Moment hierarchy for the mixed-field Ising antiferromagnet on the square-hexagon-dodecagon lattice with the short diagonals of its hexagons, J = (1, 1, 1, 1), g = 4, h = 2.5

Spins 1/2 with Pauli matrices X, Y, Z sit on the infinite square-hexagon-dodecagon lattice with the short diagonals of its hexagons. Its 2D cell has twelve sites (A1 to A12), and A12(0,1) is A12 shifted by (0,1) cells. Each cell's 30 bonds form four symmetry classes:
class 1, J₁ = 1: A1–A7, A2–A5, A3–A4, A6–A11, A8–A12, A9–A10 (making dimers)
class 2, J₂ = 1: A1–A12(0,1), A2–A6, A3–A9(1,0), A4–A10(1,0), A5–A11, A7–A8(0,1) (making dimers)
class 3, J₃ = 1: A1–A2, A3–A7, A4–A5, A6–A9, A8–A11, A10–A12 (making dimers)
class 4, J₄ = 1: A1–A3, A1–A5, A2–A4, A2–A7, A3–A5, A4–A7, A6–A8, A6–A10, A8–A10, A9–A11, A9–A12, A11–A12 (short diagonals, making triangles)
H = Σ J ZᵢZⱼ − h Σ Xᵢ − g Σ Zᵢ counts each bond once, with g = 4 and h = 2.5. Bound the ground-state energy per site, e.

Bounds and proved ranges are rounded outwards (lower ends down, upper ends up). Gaps and percentages come from the printed numbers.

Let z₁, z₂, z₃, z₄ be the means of ⟨ZZ⟩ over each class, x that of ⟨X⟩ over the sites and m that of ⟨Z⟩ over the sites. Then e = 0.5 z₁ + 0.5 z₂ + 0.5 z₃ + z₄ − 2.5 x − 4m. Squares give a first bound. Products are symmetrized, so that anticommuting strings cancel, and a string outside H is bounded by ±1.
Call A1 site 0 and A7, A12(0,1), A2, A3, A5 sites 1 to 5, with T₁ = Z₀Z₁, T₂ = Z₀Z₂, T₃ = Z₀Z₃, T₄ = Z₀Z₄+Z₀Z₅, T₅ = X₀ and T₆ = Z₀. For V = −1.27 − 0.18 T₁ − 0.19 T₂ − 0.18 T₃ − 0.16 T₄ + T₅ + 0.94 T₆,
  0 ≤ V² = 1.6129 + 0.4572 T₁ + 0.4826 T₂ + 0.4572 T₃ + 0.4064 T₄ − 2.54 T₅ − 2.3876 T₆ + 0.0324 T₁² + 0.0684 T₁T₂ + 0.0648 T₁T₃ + 0.0576 T₁T₄ − 0.36 T₁T₅ − 0.3384 T₁T₆ + 0.0361 T₂² + 0.0684 T₂T₃ + 0.0608 T₂T₄ − 0.38 T₂T₅ − 0.3572 T₂T₆ + 0.0324 T₃² + 0.0576 T₃T₄ − 0.36 T₃T₅ − 0.3384 T₃T₆ + 0.0256 T₄² − 0.32 T₄T₅ − 0.3008 T₄T₆ + T₅² + 1.88 T₅T₆ + 0.8836 T₆².
On average T₁ = z₁, T₂ = z₂, T₃ = z₃, T₄ = 2z₄, T₅ = x, T₆ = m, T₁² = 1, T₁T₂ ≤ 1, T₁T₃ = z₄, T₁T₄ ≤ 1 + z₃, T₁T₅ = 0, T₁T₆ = m, T₂² = 1, T₂T₃ ≤ 1, T₂T₄ ≤ 2, T₂T₅ = 0, T₂T₆ = m, T₃² = 1, T₃T₄ ≤ 1 + z₁, T₃T₅ = 0, T₃T₆ = m, T₄² = 2 + 2z₄, T₄T₅ = 0, T₄T₆ = 2m, T₅² = 1, T₅T₆ = 0 and T₆² = 1, so 0.5148 z₁ + 0.4826 z₂ + 0.5148 z₃ + 0.9288 z₄ − 2.54 x − 4.0232 m ≥ −4.0222.
Multiplying by 0.9843 gives e ≥ −3.95906 + R, with the remainder R = −0.00672 z₁ + 0.02498 z₂ − 0.00672 z₃ + 0.08579 z₄ + 0.00013 x − 0.03997 m (rounded away from zero). Since z₁ ≤ 1, z₂ ≥ −1, z₃ ≤ 1, z₄ ≥ −1, x ≥ −1 and m ≤ 1, R ≥ −0.16431. So e ≥ −4.1234.

Any state bounds e from above. These repeat a unit along the given cell vectors, perhaps with commuting or disjoint gates on top, so that interval arithmetic can evaluate them on the infinite lattice.
optimized unit | repeated by | e ≤
twelve unentangled spins | (1,0) (0,1) | −3.5402
twelve spins with 30 commuting gates exp(−iθSᶻSᶻ), one a bond, in local axes | (1,0) (0,1) | −3.6327
one 12-site cluster | (1,0) (0,1) | −3.6285
one 12-site cluster joined by two 4-site gates | (1,0) (0,1) | −3.6448

The matrix ⟨P†Q⟩ over any list of operators is positive semidefinite in every state. A ground state averaged over symmetries keeps its energy, so entries can be equated under translations and 12 point operations, and many vanish or coincide by spin symmetries and time reversal. Optimizing over the remaining entries, or moments, is a semidefinite program, whose dual certificate is verified in interval arithmetic. The list is centred on A1, with 1 included, and reach is the sum of an operator's sites' distances from the centre, in bonds. For example, with A1, A7, A12(0,1), A2 as sites 0 to 3, the matrix's real part includes
P \ Q | Z₀ | Z₁ | Z₂ | Z₃ | iY₀
Z₀ | 1 | z₁ | z₂ | z₃ | x
Z₁ | z₁ | 1 | ⟨Z₁Z₂⟩ | z₄ | 0
Z₂ | z₂ | ⟨Z₁Z₂⟩ | 1 | ⟨Z₂Z₃⟩ | 0
Z₃ | z₃ | z₄ | ⟨Z₂Z₃⟩ | 1 | 0
iY₀ | x | 0 | 0 | 0 | 1

rung | operators added (how many) | moments | e ≥ | relative gap to −3.6448 | seconds
1 | X, Y, Z to reach 1 (18); H's own bond strings to reach 1 (5) | 66 | −3.6833 | 1.1% | <0.1
2 | X, Y, Z to reach 2 (42); H's own bond strings to reach 4 (26) | 361 | −3.6585 | 0.38% | 0.1
3 | other Pauli strings on bonds to reach 2 (72) | 1345 | −3.6483 | 0.096% | 1
4 | X, Y, Z to reach 4 (126); H's own bond strings to reach 8 (88) | 4392 | −3.6471 | 0.063% | 34

Starting from rung 3's −3.6483, each group of operators is either dropped or extended by one shell, and the extensions' gains were used to choose rung 4:
operators | e ≥ if dropped | next reach (how many) | moments | e ≥ if extended
X, Y, Z | −3.6591 | 3 (78) | 1982 | −3.6473
H's own bond strings | −3.6488 | 5 (44) | 1698 | −3.6478
other Pauli strings on bonds | −3.6585 | not run | – | –
Dropping X, Y, Z costs most, 0.0108 or 309% of that rung's gap. Of the extensions that were run, that of X, Y, Z gains most, 0.001 or 29% of that rung's gap.

Rung 4 raises the −4.1234 worked out above to −3.6471, with a separate certificate that isn't printed. So −3.6471 ≤ e ≤ −3.6448, which is 0.1046 to 0.1069 below the unentangled state's −3.5402. Diagonalizing 12 sites with periods (1,0) (0,1) gives an uncertified −3.6461. Minimizing and maximizing a mean under rung 3 and e ≤ −3.6448 bounds it too.
symmetry-averaged mean | rung 4, uncertified | best trial state | proved range
z₁ | 0.132 | 0.135 | 0.079 to 0.179
z₂ | 0.112 | 0.122 | 0.055 to 0.159
z₃ | 0.135 | 0.140 | not run
z₄ | 0.134 | 0.140 | not run
x | 0.843 | 0.845 | not run
m | 0.466 | 0.468 | 0.436 to 0.493
ZZ on A1–A8(0,1) (2 steps) | 0.250 | not run | 0.202 to 0.299
ZZ on A1–A4 (2 steps) | 0.285 | not run | 0.241 to 0.339
ZZ on A1–A6(0,1) (3 steps) | 0.200 | not run | 0.125 to 0.247
ZZ on A1–A9 (3 steps) | 0.210 | not run | not run
ZZ on A1–A3(−1,0) (4 steps) | 0.220 | not run | not run

At other values of h, rung 3 and a state with commuting gates, its repeating unit and angles chosen afresh for each row, give these bounds, beside some of the rung's uncertified means:
h | e ≥ | e ≤ | relative gap | x | ZZ on A1–A8(0,1)
1 | −2.4951 | −2.4349 | 2.5% | 0.62 | 0.39
1.5 | −2.8432 | −2.8019 | 1.5% | 0.75 | 0.33
2 | −3.2351 | −3.2112 | 0.74% | 0.81 | 0.28
3 | −4.0748 | −4.0639 | 0.27% | 0.86 | 0.22
3.5 | −4.5112 | −4.5032 | 0.18% | 0.88 | 0.20
4.5 | −5.4052 | −5.4005 | 0.087% | 0.91 | 0.16